Rydberg blockade on a line of 17, at detuning Δ = −1

17 atoms are numbered along a line, and neighbours are blockaded. No such pair may be doubly excited. In units of half the Rabi frequency, H = −Σ σˣᵢ − Δk on the allowed configurations, where k counts excited atoms and Δ = −1. Bound the lowest energy E₀.

Bounds, including those on Hψ/ψ, ⟨k⟩ and the cliques' levels, are rounded outwards (lower ones down, upper ones up). Widths come from the printed bounds.

Keeping the blockade only inside the cliques {1,2}, {3,4}, {5,6}, {7,8}, {9}, {10,11}, {12,13}, {14,15}, {16,17} enlarges the space, which can only lower the energy. Each clique is then a superatom whose drive grows as √size, with lowest level −(−1 + √(1 + 4×2))/2 = −1 and −(−1 + √(1 + 4×1))/2 > −0.619, so E₀ ≥ −8×1 − 0.619 = −8.619.

Off-diagonal elements are ≤ 0, so E₀ ≥ min Hψ/ψ for any ψ > 0 (Barta). The N(k) configurations with k excitations leave at most F(k) atoms free to be excited. Take ψ = 0.51ᵏ. Then Hψ/ψ (last column) is lowest for an excited set that leaves the most free:
k | N | such a set | its free atoms | F | −k/0.51 + k − 0.51F ≥
0 | 1 | {} | {1…17} | 17 | −8.67
1 | 17 | {1} | {3…17} | 15 | −8.62
2 | 120 | {1,3} | {5…17} | 13 | −8.56
3 | 455 | {1,3,5} | {7…17} | 11 | −8.5
4 | 1001 | {1,3,5,7} | {9…17} | 9 | −8.44
5 | 1287 | {1,3,5,7,9} | {11…17} | 7 | −8.38
6 | 924 | {1,3,5,7,9,11} | {13…17} | 5 | −8.32
7 | 330 | {1,3,5,7,9,11,13} | {15,16,17} | 3 | −8.26
8 | 45 | {1,3,5,7,9,11,13,15} | {17} | 1 | −8.2
9 | 1 | {1,3,5,7,9,11,13,15,17} | {} | 0 | −8.65
So this ψ gives E₀ ≥ −8.67. From above, ψ = 0.45ᵏ weights the rows by N×0.2025ᵏ, mostly k = 0 (6.5%), k = 1 (22.5%), k = 2 (32.1%), k = 3 (24.6%), k = 4 (11.0%) and k = 5 (2.9%). The unrounded weights give ⟨k⟩ ≥ 2.214, so E₀ ≤ −(−1 + 2/0.45)⟨k⟩ ≤ −7.62.

Now let ψ be any function of k. Barta gives E₀ ≥ −8.51 if every ratio r(k) = ψ(k+1)/ψ(k) has F(k)r(k) ≤ 8.51 + k − k/r(k−1). Rounding each down:
  r(0) = 8.51/17 → 0.5
  r(1) = (8.51 + 1 − 1/0.5)/15 → 0.5
  r(2) = (8.51 + 2 − 2/0.5)/13 → 0.5
  r(3) = (8.51 + 3 − 3/0.5)/11 → 0.5
  r(4) = (8.51 + 4 − 4/0.5)/9 → 0.501
  r(5) = (8.51 + 5 − 5/0.501)/7 → 0.504
  r(6) = (8.51 + 6 − 6/0.504)/5 → 0.521
  r(7) = (8.51 + 7 − 7/0.521)/3 → 0.691
  r(8) = (8.51 + 8 − 8/0.691)/1 → 4.932
and finally 8.51 + 9 − 9/4.932 ≈ 16 ≥ 0. This is a tridiagonal eigenproblem with squared off-diagonals (k+1)F(k) = 17, 30, 39, 44, 45, 42, 35, 24, 9. Rayleigh's upper bound replaces F(k) by its mean (k+1)N(k+1)/N(k), giving 17, 2²×120/17 ≈ 28.2, 3²×455/120 ≈ 34.1, 4²×1001/455 ≈ 35.2, 5²×1287/1001 ≈ 32.1, 6²×924/1287 ≈ 25.8, 7²×330/924 ≈ 17.5, 8²×45/330 ≈ 8.73, 9²×1/45 ≈ 1.80.

Barta's and Rayleigh's bounds, each optimized separately, with parameters counted after symmetry and widths relative to the 7.6569 that driving provably gains:
  ψ(k), from the two tridiagonal eigenvalues (9 parameters): [−8.5001, −7.6324], 11%
  a factor per excited atom (9 parameters): [−8.5050, −7.6478], 11%
  × a function of k (17 parameters, 0.2 s): [−8.2153, −7.6488], 7.4%
  × a factor per free atom (25 parameters, 0.6 s): [−7.6813, −7.6567], 0.32%
  eigenvector (all 4181 configurations): [−7.6570, −7.6569]

Elsewhere ψ(k) gives [−3.83, −3.68] at Δ = −4, [−12.03, −10.44] at Δ = 0, [−23.31, −20.31] at Δ = 2 and [−180.46, −180.09] at Δ = 20. For large Δ the ends approach −9Δ − 9/Δ and −9Δ − 1.80/Δ.